A donor in a parabolic well and a parallel magnetic field

The confinement has ω_x = 0.25, and B = 1 lies along z. In effective atomic units and without spin, H = ½(p + A)² + 0.03125x² − 1/r, with A = (0, x, 0). Enclose E, the lowest level with odd parity under (x, y) → (−x, −y) and even parity under z → −z, in the 3D continuum.

Bounds, including intermediate ones, are rounded outwards (lower ones down, upper ones up). Gaps and percentages come from the printed numbers.

Expanded, H = H₀ − 1/r with H₀ = ½p² + 0.53125x² + x p_y. Its normal modes have Ω⁴ − 1.0625Ω² = 0, or Ω = 0 and 1.0308, and motion along z is free. So its spectrum in the sector starts at E₀ ≈ 0.5154.

By the diamagnetic inequality, 0.475(p + A)² − 1/r ≥ −0.5/0.95. The rest of H is at least 0.0374, so E ≥ −0.4890. Giving 0.027p² to the attraction puts its level n = 2 at −0.125/0.054. Then H₀ − 0.027p² has Ω⁴ − 1.00513Ω² = 0, or Ω = 0 and 1.00256, so it's at least 0.5012. Together, E ≥ −1.8137. From above, the trial function r e^(−λr) with nℓ, m = 2p, −1 has ⟨H⟩ = 0.5λ² − 0.5λ − 0.5 + (51/32)/λ², and λ = 1.5 gives E ≤ 0.5834.

To prove E ≥ ε, show that H − ε has no negative eigenvalue. For a share t of the kinetic energy, write H − ε = [t(p² + λ²)/2 − 1/r] + W. The bracket is diagonal in the Sturmians, which are Coulomb functions with the common exponent λ and ⟨1/r⟩ = 1. Its entries are tλn − 1, with n = radial nodes + ℓ + 1, so only the first few are negative. If W ≥ 0, then W ≥ WP(PWP)⁻¹PW for any projector P (Aronszajn), and with P on a few Sturmians that leaves a finite matrix.

Now P takes all Sturmians with n ≤ N. The upper bound is Rayleigh–Ritz's in the same shells, with its own λ, and both are checked in interval arithmetic.
N | functions | λ | t | lower | upper | gap/binding | seconds, given λ
2 | 2 | 7 | 0.052 | −0.78 | 0.45 | 2.9 | 0.03
3 | 4 | 5.5 | 0.053 | −0.31 | 0.34 | 1.5 | 0.03
4 | 10 | 5.5 | 0.045 | −0.18 | 0.20 | 0.89 | 0.03
6 | 28 | 4 | 0.055 | −0.02 | 0.121 | 0.33 | 0.05
8 | 60 | 4 | 0.055 | 0.061 | 0.099 | 0.089 | 0.06
11 | 140 | 4 | 0.052 | 0.078 | 0.0900 | 0.028 | 0.2
15 | 336 | 4 | 0.051 | 0.0871 | 0.08846 | 0.0032 | 0.7
17 | 480 | 4 | 0.051 | 0.08798 | 0.08837 | 9.1e-4 | 0.9
With E₀ ≈ 0.515388, the binding energy obeys 0.42701 ≤ E₀ − E ≤ 0.42741, and relative gaps use its lower end. The earlier lower bounds fall short of the best upper one by 135% (diamagnetic inequality) and 445% (shared kinetic energy).

Keeping only the lowest angular momenta, at N = 11 and the same λ, with t searched afresh:
max ℓ | its weight in ψ at N = 17 (uncertified) | lower | upper
1 | 0.7999 | none found | 0.277
3 | 0.1657 | 0.036 | 0.133
5 | 0.0284 | 0.069 | 0.100
7 | 0.0049 | 0.077 | 0.0918

The best Ritz function's moments (uncertified), with the first trial's in brackets, are ⟨1/r⟩ ≈ 0.562 (0.750), ⟨x²⟩ ≈ 1.28 (1.33), ⟨y²⟩ ≈ 1.96 (1.33), ⟨z²⟩ ≈ 1.85 (0.667) and ⟨L_z⟩ ≈ −0.703 (−1.00).

Other levels, bounded the same way:
sector | level | lower | upper | level − E ≥ | ≤
even m, even in z | 1 | −0.31514 | −0.31504 | −0.40351 | −0.40302
even m, odd in z | 1 | 0.2589 | 0.2653 | 0.1705 | 0.1774

Varying B:
B | E₀ | binding at least | at most
0.35 | 0.2151 | 0.26409 | 0.26418
0.7 | 0.3717 | 0.36192 | 0.36226
1 | 0.5154 | 0.42701 | 0.42741
1.4 | 0.7111 | 0.4969 | 0.5039